Temple's bound for an excited level of Li₂He₂H₄¹³⁺ as a piece of the triangular lattice

Nuclei 1–8, of charges 2, 1, 1, 3, 3, 1, 1, 2, are fixed in the xy plane at (0,0), (1,1), (2,0), (3,1), (5,1), (6,2), (7,1) and (8,2), with x in units of 0.4 and y in units of 0.4√3. An electron in ℝ³, at distances r₁, …, r₈ from them, has H = −½Δ − 2/r₁ − 1/r₂ − 1/r₃ − 3/r₄ − 3/r₅ − 1/r₆ − 1/r₇ − 2/r₈ in atomic units. We enclose the lowest level E that transforms like z under C₂h, about the centroid, from a trial function's mean ⟨H⟩ and variance σ².

Bounds are rounded outwards (lower ones down, upper ones up), and gaps come from the printed numbers. Each basis's ⟨H⟩ and Eckart's numerator are rounded up, and ρ and Eckart's denominator down.

The point group C₂h makes the sites within {1,8}, {2,7}, {3,6} and {4,5} equivalent. The distances, which the sums use unrounded, are
site | to 1 | to 2 | to 3 | to 4 | to 5 | to 6 | to 7 | to 8 | others' charge/distance, summed
1 | 0 | 0.8 | 0.8 | 1.39 | 2.12 | 2.77 | 2.88 | 3.49 | 7.36
2 | 0.8 | 0 | 0.8 | 0.8 | 1.6 | 2.12 | 2.4 | 2.88 | 11.0
3 | 0.8 | 0.8 | 0 | 0.8 | 1.39 | 2.12 | 2.12 | 2.77 | 11.3
4 | 1.39 | 0.8 | 0.8 | 0 | 0.8 | 1.39 | 1.6 | 2.12 | 9.98

All trial functions below have E's symmetry. If ρ is at most the next level of that symmetry, then ⟨(H−E)(H−ρ)⟩ ≥ 0, so E ≥ ⟨H⟩ − σ²/(ρ − ⟨H⟩) once ⟨H⟩ < ρ. Birman–Schwinger with N Sturmian shells on each of the 8 sites and a bounded tail certifies these floors under the first three such levels:
N | lowest | second | third | time
2 | −13.9 | −12.6 | −11.7 | 50 ms
4 | −9.55 | −7.25 | −6.05 | 40 ms
6 | −9.05 | −6.28 | −5.38 | 80 ms
8 | −8.98 | −6.08 | −5.25 | 0.2 s
12 | −8.96 | −6.03 | −5.21 | 2.9 s
13 | −8.958 | −6.021 | −5.207 | 3.8 s
So take ρ = −6.03.

Now give each site Gaussians with exponents 0.08×2.5ʲ, j = 0–16 for p, 0–7 for d and 2–5 for f, and keep their combinations of that symmetry; the interval integrals take 49 s. Temple uses the Ritz vector, and Lehmann's bound is Temple's maximized over the basis, which grows in j or in angular momentum, whichever gives the smaller σ². The split is the percentage of σ² within 0.04 of a site, from 0.04 to 0.4, and beyond 0.4 (uncertified).
basis | size | ⟨H⟩ | σ² ≤ | split | Temple | Lehmann | its gap/(−E)
p, j≤4 | 20 | −8.927 | 0.774 | 1/69/30 | −9.20 | −9.11 | 2.0%
p, j≤6 | 28 | −8.9408 | 0.238 | 3/36/61 | −9.023 | −9.005 | 0.72%
pd, j≤6 | 84 | −8.9552 | 0.0759 | 11/72/17 | −8.982 | −8.975 | 0.22%
pd, j≤8 | 100 | −8.95543 | 0.0202 | 15/27/58 | −8.9624 | −8.9616 | 0.069%
pdf, j≤8 | 148 | −8.95592 | 0.00515 | 62/28/10 | −8.9577 | −8.9576 | 0.019%
pdf, j≤11 | 160 | −8.955928 | 0.000720 | 10/20/70 | −8.95618 | −8.95615 | 0.0025%
pdf, j≤16 | 180 | −8.955928 | 0.000653 | 1/22/77 | −8.95616 | −8.95612 | 0.0021%
In the last row Temple's bound is 0.000653/2.93 ≈ 0.00022 under ⟨H⟩, and beats the Sturmian floor −8.958.

Raising the top exponent from 122 to 1907 divides σ² by 7.2 and lifts Temple's bound by 0.0015, while the unrounded ⟨H⟩ moves by 2×10⁻⁶. In the row p, j≤4, Lehmann's vector cuts Temple's error, measured from −8.955928, 1.6-fold although only 83% of it is the wanted state; 15% is the last row's second Ritz state, at −6.02.

Leaving out some of the 180 functions moves the two unrounded bounds as follows:
left out | ⟨H⟩ rises by | Lehmann falls by
j>8 | 2.3×10⁻⁶ | 0.0014
exponents up to 0.2 | 1.3×10⁻⁵ | 4.7×10⁻⁵
d | 0.0027 | 0.0069
f | 0.00049 | 0.0042
those on {1,8} | 0.00011 | 0.00033
those on {2,7} | 0.00032 | 0.0022
those on {3,6} | 0.00074 | 0.0039
those on {4,5} | 0.15 | 0.065

The second level's floor from N = 2, −12.6, is under E itself and can't serve as ρ. With ρ = −7.25 from N = 4, Temple's last gap would be 0.00038 in place of 0.00022. Lehmann's method with two levels under ρ = −5.21 gives E ≥ −8.95608. Its floor for the second level of this symmetry, with the second Ritz value, puts that level in [−6.0181, −6.0170], which is [2.9378, 2.9391] above E. By Eckart's inequality, at most (⟨H⟩ − E)/(ρ − E) ≤ 0.00016/2.92 ≤ 5.5×10⁻⁵ of the last Ritz vector's squared norm lies outside the true state. Altogether −8.95608 ≤ E ≤ −8.955928.